Three spinless fermions in a tilted lattice of three wells, in one dimension

Three spinless fermions (ħ = m = 1) move in the continuum between hard walls at x = ±6, in the potential v(x) = −cos(πx/2) + 0.1x. They have the Gaussian repulsion w(r) = exp(−4r²). E is the lowest level, and E′ the second level.

Bounds, including those on one-particle levels and Onsager's cost, are rounded outwards (lower ones down, upper ones up). Tabulated gaps come from the printed numbers.

The lowest one-particle levels are:
orbital | free wavenumber | energy to first order in v | certified at least
1 | (1/12)π | 0.034269 + 0 | −0.688117
2 | (1/6)π | 0.137078 + 0 | −0.306913
3 | (1/4)π | 0.308425 − 0.500000 | 0.103178
4 | (1/3)π | 0.548311 + 0 | 0.576454
5 | (5/12)π | 0.856736 + 0 | 0.917513
Dropping w gives E ≥ −0.688117 − 0.306913 + 0.103178 = −0.891852.

Onsager: w is positive definite, so the three particles with countercharges 0.5, 0.4 and 0.4 at −4, 0 and 4 have energy ≥ 0, self-terms included. In place of their repulsion, v gains 0.5w(|x + 4|) + 0.4w(|x|) + 0.4w(|x − 4|), at a cost of ½(3 + 0.5² + 0.4² + 0.4²)w(0) + 0.36w(4) + 0.2w(8) ≤ 1.786. The new levels give E ≥ −0.447 − 0.120 + 0.293 − 1.786 = −2.060, worse than dropping w.

A preliminary trial state gives E ≤ −0.89. Bazley's inequality w ≥ P[P(w + c)⁻¹P]⁻¹P − c holds for any projection P and shift c > 0. If P keeps the orbital products with energy under the cutoff −0.89 + 3c, all others stay at or above −0.89, and a finite matrix gives the bound. Projected singly, the pairs in the orbitals (1,2,3), even or odd under exchange, would trade means for harmonic means:
pair | number | ⟨w⟩ | 1/⟨1/(w + 0.15)⟩ − 0.15
(1,2) odd | 1 | 0.0018 − 0.0016 ≈ 0.0002 | 0.0001
(1,3) odd | 1 | 0.000020 − 0.000016 ≈ 0.000004 | 0.000002
(2,3) odd | 1 | 0.0016 − 0.0014 ≈ 0.0002 | 0.0001
First order is about −0.891852 + 0.0002 + 0.000004 + 0.0002 ≈ −0.8914. The cutoff −0.44 keeps one state and gives −0.892. The best trial state's main configurations in the first eight orbitals have these uncertified weights.
orbitals | energy | in that matrix's lowest state | in the best trial state
(1,2,3) | −0.688117 − 0.306913 + 0.103178 = −0.891852 | 1.0000 | 1.0000
all others | – | under 0.0005 | under 0.0005

Rayleigh–Ritz gives upper bounds, and gaps are relative to w's effect, 0.000395.
c | cutoff | states | lower | upper | gap | time
0.15 | −0.44 | 1 | −0.89168 | −0.89143 | 63% | 20 ms
0.3 | 0.01 | 4 | −0.89162 | −0.89144 | 46% | 20 ms
0.7 | 1.21 | 14 | −0.89156 | −0.89144 | 30% | 30 ms
1.5 | 3.61 | 60 | −0.891503 | −0.891448 | 14% | 30 ms
3 | 8.11 | 223 | −0.891475 | −0.891453 | 5.6% | 50 ms
7 | 20.11 | 986 | −0.8914612 | −0.8914570 | 1.1% | 0.46 s
So −0.8914612 ≤ E ≤ −0.8914570. Even without w, the enclosures of the orbital energies would leave a gap of 1.3×10⁻⁶. The trial state has ⟨Σw⟩ ≈ 0.000371 and largest natural occupations 1.000, 1.000, 1.000, under 0.001.

The same method encloses the other states.
state | bound without w | main orbitals and weight | lower | upper | minus E
second level | −0.418576 | (1,2,4), over 99% | −0.37433 | −0.37399 | [0.5171270, 0.5174712]
third level | −0.077517 | (1,2,5), over 99% | −0.03420 | −0.03389 | [0.8572570, 0.8575712]

Other repulsions give:
w | E | E′ − E
0.1 exp(−4r²) | [−0.89182, −0.89180] | [0.47788, 0.47792]
0.25 exp(−4r²) | [−0.89175, −0.89174] | [0.48469, 0.48477]
0.5 exp(−4r²) | [−0.89166, −0.89164] | [0.49574, 0.49599]
1.5 exp(−4r²) | [−0.89129, −0.89127] | [0.53647, 0.53819]